The one-dimensional soft-Coulomb model of [H–He–H–H]³⁺

Two electrons on a continuous line repel by w(r) = 1/√(r² + 1), in atomic units. Fixed nuclei of charges 1, 2, 1 and 1 at x = −3.75, −1.25, 1.25 and 3.75 attract each with v(x) = −1/√((x + 3.75)² + 1) − 2/√((x + 1.25)² + 1) − 1/√((x − 1.25)² + 1) − 1/√((x − 3.75)² + 1). E is the lowest singlet, and E′ the second singlet. Nuclear repulsion is not included.

Bounds, including those on v and orbital energies, are rounded outwards (lower ones down, upper ones up). Gaps come from the printed numbers.

Cutting the line at ±10 with Neumann conditions can only lower E, and v ≥ −0.547 outside. With one or two electrons out there, their repulsion dropped and the rest bounded as below, the energy is at least −2.499 − 0.547 = −3.046 or −2 × 0.547 = −1.094. So a lower bound for |x| < 10 holds on the whole line, up to −3.046.

At the nuclei, v(−3.75) = −1 − 2/√7.25 − 1/√26 − 1/√57.25 = −2.071, v(−1.25) = −1/√7.25 − 2 − 1/√7.25 − 1/√26 = −2.939, v(1.25) = −1/√26 − 2/√7.25 − 1 − 1/√7.25 = −2.310 and v(3.75) = −1/√57.25 − 2/√26 − 1/√7.25 − 1 = −1.896. Inside the cuts, orbitals 1 to 4 have energies of at least −2.499, −2.024, −1.748, −1.495. Dropping w gives E ≥ −2 × 2.499 = −4.998.

A preliminary trial state gives E ≤ −4.34. Bazley's inequality w ≥ P[P(w + c)⁻¹P]⁻¹P − c holds for any projection P and shift c > 0. If P keeps the orbital products with energy under the cutoff −4.34 + c, all others stay at or above −4.34, and a finite matrix gives the bound. For the orbitals (1,1) alone, ⟨w⟩ ≈ 0.715 would become 1/1.453 − 0.05 ≈ 0.638 at c = 0.05. The cutoff −4.29 keeps (1,1) and (1,2), where 1/(w + 0.05) ≈ [[1.453, −0.141], [−0.141, 1.882]]. From unrounded entries and orbital energies, H becomes [[−4.353, 0.052], [0.052, −4.037]], which gives −4.362. The best trial state's main configurations in the first eight orbitals have these uncertified weights.
orbitals | energy | in that matrix's lowest state | in the best trial state
(1,1) | −2 × 2.499 = −4.998 | 0.9750 | 0.8950
(1,3) | −2.499 − 1.748 = −4.247 | left out | 0.0499
(1,2) | −2.499 − 2.024 = −4.523 | 0.0250 | 0.0283
(2,2) | −2 × 2.024 = −4.048 | left out | 0.0206
(1,4) | −2.499 − 1.495 = −3.994 | left out | 0.0025
(2,3) | −2.024 − 1.748 = −3.772 | left out | 0.0012
(2,4) | −2.024 − 1.495 = −3.519 | left out | 0.0007
all others | – | under 0.0005 | 0.0018

Rayleigh–Ritz with walls at ±10 gives upper bounds, and gaps are relative to w's effect, 0.658.
c | cutoff | Neumann states | lower | upper | gap | time
0.05 | −4.29 | 2 | −4.362 | −4.287 | 11% | 30 ms
0.7 | −3.64 | 7 | −4.3424 | −4.3362 | 0.94% | 30 ms
1.5 | −2.84 | 18 | −4.3407 | −4.3391 | 0.24% | 30 ms
3 | −1.34 | 59 | −4.34023 | −4.33995 | 0.043% | 40 ms
10 | 5.66 | 296 | −4.3401474 | −4.3401422 | 0.00079% | 0.11 s
So −4.3401474 ≤ E ≤ −4.3401422. Removing one electron leaves [H–He–H–H]⁴⁺ in [−2.49820, −2.49819], costing 1.8419422 to 1.8419574.

The same method encloses the other state.
state | bound without w (inside the cuts) | main orbitals and weight | lower | upper | minus E
second singlet | −4.523 | (1,2), 71% | −4.0364287 | −4.0364257 | [0.3037135, 0.3037217]

Moving the four nuclei gives:
spacings | nuclear repulsion | that plus E | E′ − E
1.5, 1.5, 1.5 | 5w(1.5) + 3w(3) + w(4.5) = 3.9391 | [−1.39621, −1.39620] | [0.54731, 0.54734]
2, 2, 2 | 5w(2) + 3w(4) + w(6) = 3.1281 | [−1.64399, −1.64397] | [0.40099, 0.40102]
2.5, 2.5, 2.5 | 5w(2.5) + 3w(5) + w(7.5) = 2.57746551 | [−1.7626819, −1.7626766] | [0.3037135, 0.3037217]
3, 3, 3 | 5w(3) + 3w(6) + w(9) = 2.1848 | [−1.82248, −1.82247] | [0.23632, 0.23634]
4, 4, 4 | 5w(4) + 3w(8) + w(12) = 1.6678 | [−1.88058, −1.88056] | [0.15225, 0.15228]
The total falls at each step outwards.